Seven quantum particles joined as a network of 8 bonds: bounds from springs

Seven distinguishable particles of mass 1, except that numbers 2 and 5 have mass 2, move in the two-dimensional continuum at zero total momentum. They are bonded along 13, 14, 23, 34, 36, 45, 46, 67, and H = Σpᵢ²/2mᵢ + Σ_bonds v(r), with ħ = 1. Bound the ground-state energy E for v = −1/√r and v = r⁴.

Bounds are rounded outwards (lower ones down, upper ones up), and the constants in their formulas in the safe direction. Percentages come from the printed numbers.

If the kinetic energy is at least Σap², with each p conjugate to its bond, then E is at least the sum of the lowest levels e(a) of ap² + v. The naive split divides each particle's 1/2m equally among its bonds. Any springs kr²/2 on the bonds give a split that wastes nothing: if their ground state has ⟨r²⟩ = D on a bond, then a = kD²/2 and p = Σₗ⟨rₗ·r⟩pₗ/⟨r²⟩ (optimized Hall–Post). In the tables D, a and e are rounded down in turn, and sums count each bond of a row. For k = 1 the normal modes' z = ω² solve (2z² − 11z + 4)(2z⁴ − 19z³ + 56z² − 58z + 18) = 0, and are 0.392, 0.555, 1.16, 2.83, 4.96, 5.11, so Σω = ΣD ≈ 8.62.
bonds | naive a | D | a
13, 14 | 1/4 + 1/8 = 3/8 | 1.07394 | 0.57667
23, 45 | 1/4 + 1/8 = 3/8 | 1.06906 | 0.57144
34 | 1/8 + 1/8 = 1/4 | 0.93804 | 0.43995
36, 46 | 1/8 + 1/6 = 7/24 | 1.03425 | 0.53483
67 | 1/6 + 1/2 = 2/3 | 1.32247 | 0.87446

For v = −1/√r, scaling gives e(a) ≥ −0.645655/a^(1/3). The best springs obey k ∝ 1/D^(5/4), solved by iteration (0.06 s) and rounded.
bond | naive e | e at k = 1 | tuned k | D | a | e
13 (×2) | −0.8954 | −0.77570 | 0.8 | 1.1859 | 0.5625 | −0.78216
23 (×2) | −0.8954 | −0.77806 | 0.79 | 1.1962 | 0.5652 | −0.78091
34 | −1.0250 | −0.84892 | 1 | 0.9892 | 0.4892 | −0.81942
36 (×2) | −0.9736 | −0.79542 | 0.84 | 1.1353 | 0.5413 | −0.79224
67 | −0.7391 | −0.67519 | 0.42 | 1.9882 | 0.8301 | −0.68701
Summing over bonds gives E ≥ −7.2929 (naive), −6.22247 (k = 1) and −6.21705 (tuned k). Parabolas α + 0.163 kr²/2 that touch v lie above it, so envelope theory gives Σα + Σω ≤ −7.5849 + 7.5193 × √0.163, and E ≤ −4.5491. A Gaussian with variances sD has ⟨H⟩ ≤ 1.8799/s − 7.8430/s^(1/4), so E ≤ −5.9653 at s = 0.945. Write it as exp(−ρ²/4s). Any function of this hyperradius ρ sees at most −0.62664∇² − 14.206/√ρ in 12 dimensions, the operator that reproduces those terms, so E ≤ −6.0138.
Thus −6.21705 ≤ E ≤ −6.0138. Relative to the best upper bound, the three splits fall short by 21%, 3.5% and 3.4%, and the envelope misses by 24%. Tuning the springs closes 3% of the gap left at k = 1.

For v = r⁴, scaling gives e(a) ≥ 2.34482 a^(2/3). The best springs obey k ∝ D, solved by iteration (0.06 s) and rounded.
bond | naive e | e at k = 1 | tuned k | D | a | e
13 (×2) | 1.219 | 1.6245 | 0.87 | 1.15833 | 0.58365 | 1.6376
23 (×2) | 1.219 | 1.6146 | 0.87 | 1.14888 | 0.57416 | 1.6198
34 | 0.930 | 1.3563 | 0.78 | 1.03314 | 0.41627 | 1.3072
36 (×2) | 1.031 | 1.5449 | 0.85 | 1.12145 | 0.53450 | 1.5443
67 | 1.789 | 2.1442 | 1 | 1.32973 | 0.88409 | 2.1599
Summing over bonds gives E ≥ 9.657 (naive), 13.0685 (k = 1) and 13.0705 (tuned k). Parabolas α + 3.04 kr²/2 that touch v lie below it, so envelope theory gives Σα + Σω ≥ −3.513 + 8.056 × √3.04, and E ≥ 10.533. A Gaussian with variances sD has ⟨H⟩ ≤ 2.0142/s + 85.394 s², so E ≤ 13.274 at s = 0.228. Functions of its hyperradius see at most −0.67140∇² + 0.50830 ρ⁴ in 12 dimensions, so E ≤ 13.212.
Thus 13.0705 ≤ E ≤ 13.212. Relative to the best upper bound, the three splits fall short by 27%, 1.1% and 1.1%, and the envelope misses by 20%. Tuning the springs closes 1% of the gap left at k = 1.